Is Seidl's plan optimal for three electrons with a softened Coulomb repulsion?

On a continuous line, the unit cells from x = 0 to 13 have constant densities ρ = A 0.4, B 0.35, C 0.2, D 0.1, E 0.1, F 0.15, G 0.25, H 0.35, J 0.4, K 0.3, L 0.2, M 0.1, P 0.1. Pairs at distance d repel with w = 1/√(d² + 12.25). V is the least mean repulsion of any plan, a joint distribution of the 3 positions with density ρ.

Bounds on V are rounded outwards (lower ones down, upper ones up), and percentages come from the printed numbers. Numbers after “at least” are rounded down, and those after “within” up, as is the constant κ.

With ∫xρ = 17.85 and ∫x²ρ = 147.30, the mean d² of a pair is at most (147.30 − 318.62/3) ≈ 41.1, which would need a fixed centre of mass. As w is falling and convex in d², V ≥ 0.410.

The running totals of ρ are 0.4, 0.75, 0.95, 1.05, 1.15, 1.3, 1.55, 1.9, 2.3, 2.6, 2.8, 2.9, 3. Seidl's plan puts particles where they reach t, t + 1 and t + 2, for t uniform in (0, 1), moving linearly through
t | positions | repulsion, at the unrounded positions
0 | 0, 3.5, 8.25 | 0.483
0.05 | 0.13, 4, 8.38 | 0.482
0.15 | 0.38, 5, 8.63 | 0.482
0.3 | 0.75, 6, 9 | 0.487
0.4 | 1, 6.4, 9.33 | 0.485
0.55 | 1.43, 7, 9.83 | 0.484
0.6 | 1.57, 7.14, 10 | 0.483
0.75 | 2, 7.57, 10.75 | 0.470
0.8 | 2.25, 7.71, 11 | 0.469
0.9 | 2.75, 8, 12 | 0.448
0.95 | 3, 8.13, 12.5 | 0.438
1 | 3.5, 8.25, 13 | 0.438
Integrating over t gives V ≤ 0.4750957. The plan would be optimal if w were convex in d, but w is concave below d ≈ 2.47. The tangent at d = 4.46 stays under w down to 0, and using it on that stretch makes w convex and gives V ≥ 0.4717988. The two differ because neighbours come within 2.84.

A plan on cell centres becomes a continuous one, with the same distances, when all particles slide together across their cells. This one gives V ≤ 0.4777:
probability | cells | d | repulsion, rounded
0.05 | ADJ | 3, 8, 5 | 0.2169 + 0.1145 + 0.1638 = 0.4952
0.1 | AEJ | 4, 8, 4 | 0.1881 + 0.1145 + 0.1881 = 0.4907
0.05 | AFJ | 5, 8, 3 | 0.1638 + 0.1145 + 0.2169 = 0.4952
0.1 | AFK | 5, 9, 4 | 0.1638 + 0.1036 + 0.1881 = 0.4555
0.1 | AGK | 6, 9, 3 | 0.1440 + 0.1036 + 0.2169 = 0.4645
0.1 | BGK | 5, 8, 3 | 0.1638 + 0.1145 + 0.2169 = 0.4952
0.05 | BGL | 5, 9, 4 | 0.1638 + 0.1036 + 0.1881 = 0.4555
0.1 | BHL | 6, 9, 3 | 0.1440 + 0.1036 + 0.2169 = 0.4645
0.1 | BJJ | 7, 7, 0 | 0.1278 + 0.1278 + 0.2857 = 0.5413
0.05 | CHL | 5, 8, 3 | 0.1638 + 0.1145 + 0.2169 = 0.4952
0.1 | CHM | 5, 9, 4 | 0.1638 + 0.1036 + 0.1881 = 0.4555
0.05 | CHP | 5, 10, 5 | 0.1638 + 0.0944 + 0.1638 = 0.4220
0.05 | DHP | 4, 9, 5 | 0.1881 + 0.1036 + 0.1638 = 0.4555

For a lower bound, take any plan and round each coordinate up or down at random, independently and without bias, to a mesh of spacing h. That adds a variance of h²/6 on average, so if w″ ≤ κ the repulsion rises by at most κh²/6 for each pair, or κh²/2 in all. Here w″ peaks at d² = 18.375, and κ = 0.00473 suffices. Whatever the plan, each cell's weight goes equally to its ends, giving node occupations m. So for any potential u on the nodes, the rounded plan costs at least the mesh bound, Σmu + min(repulsion − Σu), minimized over all their configurations. For h = 1, with an optimal u rounded:
x = 0, 1, 2, 3, 4, 5, 6, 7, 8, 9, 10, 11, 12, 13: m = 0.2, 0.375, 0.275, 0.15, 0.1, 0.125, 0.2, 0.3, 0.375, 0.35, 0.25, 0.15, 0.1, 0.05; u = 0.0282, 0.0634, 0.0943, 0.1251, 0.1586, 0.1586, 0.1631, 0.172, 0.1809, 0.1527, 0.113, 0.0732, 0.0335, 0
Rounded down, Σmu is 0.35788 and the minimum is 0.11599, with particles at 2, 7 and 10.

Finer meshes, with upper bounds from sliding plans across cells of side h (the best of which stands for V in gap/V), give
h | nodes | mesh bound | κh²/2, rounded up | V ≥ | V ≤ | gap/V | time
1 | 14 | 0.4738 | 0.0024 | 0.4714 | 0.4777 | 1.3% | 0.02 s
1/2 | 27 | 0.47457 | 0.00060 | 0.47397 | 0.47513 | 0.24% | 0.01 s
1/4 | 53 | 0.47462 | 0.00015 | 0.47447 | 0.47478 | 0.065% | 0.04 s
1/8 | 105 | 0.474629 | 0.000037 | 0.474592 | 0.474679 | 0.018% | 0.1 s
1/16 | 209 | 0.4746410 | 0.0000093 | 0.4746317 | 0.4746477 | 0.0034% | 0.9 s
1/32 | 417 | 0.4746414 | 0.0000024 | 0.4746390 | 0.4746431 | 0.00086% | 6 s

In the finest mesh plan, particles come as close as 0.031, and the centre of mass has variance 1.1, against 1.3 in Seidl's. A particle's mean distance to its nearest neighbour, by its cell, is (uncertified)
cell | A | B | C | D | E | F | G | H | J | K | L | M | P
Seidl's plan | 4.71 | 5.53 | 5.35 | 4.31 | 3.92 | 3.31 | 2.92 | 3.20 | 3.91 | 2.90 | 3.07 | 3.64 | 4.38
mesh plan | 4.71 | 5.68 | 5.14 | 4.22 | 4.03 | 3.52 | 3.17 | 3.72 | 2.69 | 3.23 | 3.29 | 3.86 | 4.57

The best of these bounds are 0.4746390 ≤ V ≤ 0.4746431, so Seidl's plan is too high by at least 0.095%. Changing the range in w = 1/√(d² + s), and taking the better of the mesh h = 1/16 and the bounds from Seidl's plan:
s | V ≥ | V ≤ | Seidl's plan | which is
1 | 0.5966 | 0.5967 | 0.5967 | optimal, as the tangent at d = 1.28 leaves w unchanged at all its distances
4 | 0.5528 | 0.5529 | 0.5529 | optimal, as the tangent at d = 2.55 leaves w unchanged at all its distances
30.25 | 0.38381 | 0.38383 | 0.38585 | too high by at least 0.52%
110.25 | 0.247764 | 0.247767 | 0.249856 | too high by at least 0.84%